Gap at charge neutrality of a Dirac cone in a hexagonal superlattice with plane group p6

In the infinite plane, H = σ·p + U + mσz with p = −i∇ and

U = 0.2 C₃
m = 0.5 + 0.4 C₁ + 0.1 C₂
C₁ = cos x + cos y + cos(x − y)
C₂ = cos 2x + cos 2y + cos(2x − 2y)
C₃ = cos(3x − y) + cos(2x − 3y) + cos(x + 2y)

The coordinates are the phases of the reciprocal basis vectors b₁ and b₂, the second anticlockwise of the first, and energies are in units of ħ|b₁| times the cone's velocity. Reciprocal vectors G = (h, j) have integer entries, and |G|² = h² + hj + j². Number the bands in order as …, −1, 1, …, continuing from the bare cones. Bound Δ = min E₁(k) − max E₋₁(k).

Bounds, including those on ‖W‖ and |k| below, are rounded outwards (lower ones down, upper ones up). Percentages and bounds on Δ come from the printed numbers.

Subdivision and term-by-term estimates bound the two entries of W = U + mσz: −0.56 ≤ 0.5 + 0.4 C₁ + 0.1 C₂ + 0.2 C₃ ≤ 2.6 and −1.57 ≤ −0.5 − 0.4 C₁ − 0.1 C₂ + 0.2 C₃ ≤ 0.41. So ‖W‖ ≤ 2.6.

H has no lowest level, so a truncated matrix A gives no bound by itself. In the window |E| < 0.65, and for |k| ≤ 0.578, an omitted wave keeps a margin d = |G| − 0.578 − 2.6 − 0.65. If every d is positive, the omitted block of H − E has an inverse between ±1/d, even while W is being switched on. So by the Schur complement, with N states kept, bands −1 and 1 lie between levels N/2 and N/2 + 1 of A − R and the same levels of A + R, where R = Σ W|p⟩⟨p|W/d over the omitted states. A bound counts only if it falls inside the window. Where a coarse search puts the edges:

states | least d | E₋₁ at Γ, in A | certified | E₁ at Γ, in A | certified
14 | (√3 − 0.578) − 3.25 ≈ −2.10 | −0.3500 | no bound | 0.3500 | no bound
38 | (√7 − 0.578) − 3.25 ≈ −1.18 | −0.3530 | no bound | 0.3645 | no bound
86 | (√13 − 0.578) − 3.25 ≈ −0.22 | −0.3450 | no bound | 0.3615 | no bound
170 | (√25 − 0.578) − 3.25 ≈ 1.17 | −0.34465 | [−0.34475, −0.34456] | 0.36108 | [0.36100, 0.36115]

In A, E₋₁ is too low with 14, 38 or 86 states, and E₁ is too low with 14 states and too high with 38 or 86 states. The lattice's symmetries, with the spin turned to match, leave 1/6 of the zone, a triangle with corners Γ = (0, 0), K′ = (2/3, −1/3) and K = (1/3, 1/3).

k | bare cones | E₋₁ | E₁
Γ | 0, 0 | [−0.345, −0.344] | [0.361, 0.362]
(1/2, 0) | −0.50, 0.50 | [−0.493, −0.491] | [0.510, 0.511]
K′ | −0.58, 0.58 | [−0.537, −0.536] | [0.556, 0.557]

A is affine in k. On a triangle, the top Ritz value of A + R in the centre's states up to band −1 is convex, and so greatest at a corner. Six triangles give E₋₁ ≤ −0.339:

corners | top Ritz value there
Γ, (1/12, −1/24), (1/12, 1/12) | −0.339, −0.347, −0.357
(1/12, −1/24), (1/6, −1/12), (1/12, 1/12) | −0.347, −0.361, −0.357
(1/12, 1/12), (1/6, −1/12), (1/6, 1/6) | −0.363, −0.347, −0.405
(1/6, −1/12), (1/3, −1/6), (1/6, 1/6) | −0.356, −0.404, −0.390
(1/6, 1/6), (1/3, −1/6), K | −0.412, −0.362, −0.503
(1/3, −1/6), K′, K | −0.394, −0.496, −0.451

For E₁, add to A − R a large multiple of the projector on the centre's states up to band −1. By its rank, the least eigenvalue is still at most the level that bounds E₁. That is concave, and so least at a corner. Six triangles give E₁ ≥ 0.356:

corners | least eigenvalue there
Γ, (1/12, −1/24), (1/12, 1/12) | 0.356, 0.363, 0.373
(1/12, −1/24), (1/6, −1/12), (1/12, 1/12) | 0.363, 0.377, 0.373
(1/12, 1/12), (1/6, −1/12), (1/6, 1/6) | 0.379, 0.364, 0.422
(1/6, −1/12), (1/3, −1/6), (1/6, 1/6) | 0.372, 0.421, 0.407
(1/6, 1/6), (1/3, −1/6), K | 0.429, 0.378, 0.523
(1/3, −1/6), K′, K | 0.412, 0.515, 0.470

Conversely, E₋₁ ≥ −0.34475 at Γ and E₁ ≤ 0.36115 there too, so Δ ≤ 0.70590. The slack is the distance to that, as a share of its size. Now bisect the worst cell repeatedly, each half keeping its parent's bound if that is better.

triangles | max E₋₁ ≤ | min E₁ ≥ | Δ ≥ | slack | time
6 + 6 | −0.3398 | 0.3562 | 0.6960 | 1.4% | 0.6 s
24 + 24 | −0.34456 | 0.36100 | 0.70556 | 0.048% | 2.7 s

So 0.70556 ≤ Δ ≤ 0.70590. Discarding the cells whose bounds rule them out puts the maximum within 0.073 of Γ and the minimum within 0.037 of Γ, up to symmetry.